XY triangular-lattice fragment of six spins with a mode that stretches one bond and shortens another

With Pauli matrices X, Y, Z, and no cut-off on the quanta, whose energy is the unit,
H = h + a†a + gV(a + a†), g = 0.3,
h = −0.25(X₁X₂ + Y₁Y₂ + X₂X₃ + Y₂Y₃ + X₃X₄ + Y₃Y₄ + X₃X₅ + Y₃Y₅ + X₄X₅ + Y₄Y₅ + X₄X₆ + Y₄Y₆),
V = −X₂X₃ − Y₂Y₃ + X₄X₅ + Y₄Y₅.
Enclose the lowest energy E.

Bounds are rounded outwards (lower ones down, upper ones up). Gaps come from the printed numbers.

h has the lowest level −1.984. With |A|² = A†A, dropping |a + gV|² leaves h − 0.09V² ≥ −2.343, where
V² = 4 − 2(Z₂Z₃ + Z₄Z₅) − 2(X₂X₃X₄X₅ + X₂X₃Y₄Y₅ + Y₂Y₃X₄X₅ + Y₂Y₃Y₄Y₅).
The bound ignores the commutators
C = [h, V] = 0.5i(X₁Z₂Y₃ − Y₁Z₂X₃ − X₂Z₃Y₄ + Y₂Z₃X₄ − X₂Z₃Y₅ + Y₂Z₃X₅ − X₃Y₄Z₅ − X₃Z₄Y₅ + Y₃X₄Z₅ + Y₃Z₄X₅ + Z₄X₅Y₆ − Z₄Y₅X₆),
D = [V, C] = X₁X₂ + Y₁Y₂ + X₄X₆ + Y₄Y₆ + 2(X₃X₄ + Y₃Y₄ + X₃X₅ + Y₃Y₅) + 2(X₂Z₃X₄Z₅ + X₂Z₃Z₄X₅ + Y₂Z₃Y₄Z₅ + Y₂Z₃Z₄Y₅),
C†C = 3 − 0.5(Z₁Z₃ + Z₂Z₄ + Z₂Z₅ + Z₃Z₄ + Z₃Z₅ − X₃X₆ − Y₃Y₆ + Z₅Z₆) + X₄X₅ + Y₄Y₅ + 0.5(X₁X₂X₃X₄ + X₁Y₂X₃Y₄ + Y₁X₂Y₃X₄ + Y₁Y₂Y₃Y₄ + X₁X₂X₃X₅ + X₁Y₂X₃Y₅ + Y₁X₂Y₃X₅ + Y₁Y₂Y₃Y₅ + X₁Z₂X₄Z₅ + X₁Z₂Z₄X₅ + Y₁Z₂Y₄Z₅ + Y₁Z₂Z₄Y₅ − X₂Y₃X₄Y₅ − X₂Y₃Y₄X₅ − Y₂X₃X₄Y₅ − Y₂X₃Y₄X₅ + X₂Z₃Z₄X₆ + Y₂Z₃Z₄Y₆ + X₃X₄X₅X₆ + X₃X₄Y₅Y₆ + Y₃Y₄X₅X₆ + Y₃Y₄Y₅Y₆) − X₂X₃X₄X₅ + X₂X₃Z₄Z₅ − Y₂Y₃Y₄Y₅ + Y₂Y₃Z₄Z₅ + 0.5(X₁Z₂Y₃Z₄X₅Y₆ − X₁Z₂Y₃Z₄Y₅X₆ − Y₁Z₂X₃Z₄X₅Y₆ + Y₁Z₂X₃Z₄Y₅X₆).

Eigenstates have ⟨[H, Va]⟩ = ⟨(C − V)a − gV²⟩ = 0. Adding cg times this and its adjoint turns the square into |a + g(1 − c)V − gcC|², and leaves h − g²[(1 + c²)V² − c(1 − c)D + c²C†C]. Its lowest level, a lower bound on E for any c, is at least −2.278 at c = 0.1, −2.261 at 0.15, −2.255 at 0.2, −2.260 at 0.25 and −2.277 at 0.3 (near the best of eleven values tried, 30 ms in all). For c = 0.2 the operator is
h − 0.0936V² + 0.0144D − 0.0036C†C = −0.3852 − 0.2356(X₁X₂ + Y₁Y₂ + X₄X₆ + Y₄Y₆) + 0.0018(Z₁Z₃ + Z₂Z₄ + Z₂Z₅ + Z₃Z₄ + Z₃Z₅ − X₃X₆ − Y₃Y₆ + Z₅Z₆) − 0.25(X₂X₃ + Y₂Y₃) + 0.1872(Z₂Z₃ + Z₄Z₅) − 0.2212(X₃X₄ + Y₃Y₄ + X₃X₅ + Y₃Y₅) − 0.2536(X₄X₅ + Y₄Y₅) − 0.0018(X₁X₂X₃X₄ + X₁Y₂X₃Y₄ + Y₁X₂Y₃X₄ + Y₁Y₂Y₃Y₄ + X₁X₂X₃X₅ + X₁Y₂X₃Y₅ + Y₁X₂Y₃X₅ + Y₁Y₂Y₃Y₅ + X₁Z₂X₄Z₅ + X₁Z₂Z₄X₅ + Y₁Z₂Y₄Z₅ + Y₁Z₂Z₄Y₅ − X₂Y₃X₄Y₅ − X₂Y₃Y₄X₅ − Y₂X₃X₄Y₅ − Y₂X₃Y₄X₅ + X₂Z₃Z₄X₆ + Y₂Z₃Z₄Y₆ + X₃X₄X₅X₆ + X₃X₄Y₅Y₆ + Y₃Y₄X₅X₆ + Y₃Y₄Y₅Y₆) + 0.1908(X₂X₃X₄X₅ + Y₂Y₃Y₄Y₅) + 0.1872(X₂X₃Y₄Y₅ + Y₂Y₃X₄X₅) − 0.0036(X₂X₃Z₄Z₅ + Y₂Y₃Z₄Z₅) + 0.0288(X₂Z₃X₄Z₅ + X₂Z₃Z₄X₅ + Y₂Z₃Y₄Z₅ + Y₂Z₃Z₄Y₅) − 0.0018(X₁Z₂Y₃Z₄X₅Y₆ − X₁Z₂Y₃Z₄Y₅X₆ − Y₁Z₂X₃Z₄X₅Y₆ + Y₁Z₂X₃Z₄Y₅X₆).

The adiabatic bound works with the coordinate q = (a + a†)/2 instead. The zero-point energy of an oscillator of frequency κ gives a†a ≥ (1 − κ²)q² − (1 − κ)/2, and what is left can be minimized at each q. The lowest level of h + 0.6qV is concave in q, so it lies above its chords, and its slope is at most 2.4 in size. At q = −1.4, −1.2, …, 1.4 it is at least −3.75, −3.347, −2.973, −2.643, −2.372, −2.173, −2.048, −1.984, −1.972, −2.011, −2.117, −2.334, −2.676, −3.087, −3.528. With κ = 0.3 the worst piece is −1.323 + 1.65q + 0.91q² − 0.35, at q ≈ −0.907, so E ≥ −2.421. A finer and wider grid gives −2.415 at κ = 0.3, and a coherent state at q = −0.45 gives E ≤ −2.012.

Ritz gives −2.094 with 1 quantum, −2.136 with 2, −2.1634 with 4 and −2.1665456 with 8. From below, E ≥ x if every 64×64 pivot Fₙ = h + n − x − (n + 1)g²VFₙ₊₁⁻¹V is positive, where a completed square shows Fₙ ≥ n/2 for large n. With that and Ritz at 18 quanta, E is in [−2.1665498, −2.1665497] (0.1 s). Relative to the shift from h's level (≈ 0.183) the gaps are 96% (square), 48% (commutator) and 136% (adiabatic).

uncertified means | h | V² | D | C†C
lowest level at c = 0 | −1.77 | 6.40 | 9.64 | 7.01
at c = 0.2 | −1.74 | 6.69 | 9.24 | 6.93
Ritz state, with ⟨a†a⟩ ≈ 0.32 | −1.69 | 6.10 | 8.22 | 7.74

As g varies, with the lower bounds on the left:
g | square | commutator (c) | adiabatic (κ) | E | coherent state
0.075 | −1.999 | −1.994 (0.25) | −2.018 (0.96) | [−1.990, −1.989] | −1.984
0.15 | −2.047 | −2.026 (0.25) | −2.078 (0.85) | [−2.011, −2.010] | −1.986
0.225 | −2.144 | −2.094 (0.25) | −2.184 (0.65) | [−2.055, −2.054] | −1.991
0.3 | −2.343 | −2.255 (0.2) | −2.415 (0.3) | [−2.167, −2.166] | −2.012
0.45 | −3.569 | −3.510 (0.1) | −3.905 (0.1) | [−3.444, −3.443] | −3.422
0.6 | −5.925 | −5.894 (0.05) | −6.345 (0.05) | [−5.861, −5.860] | −5.854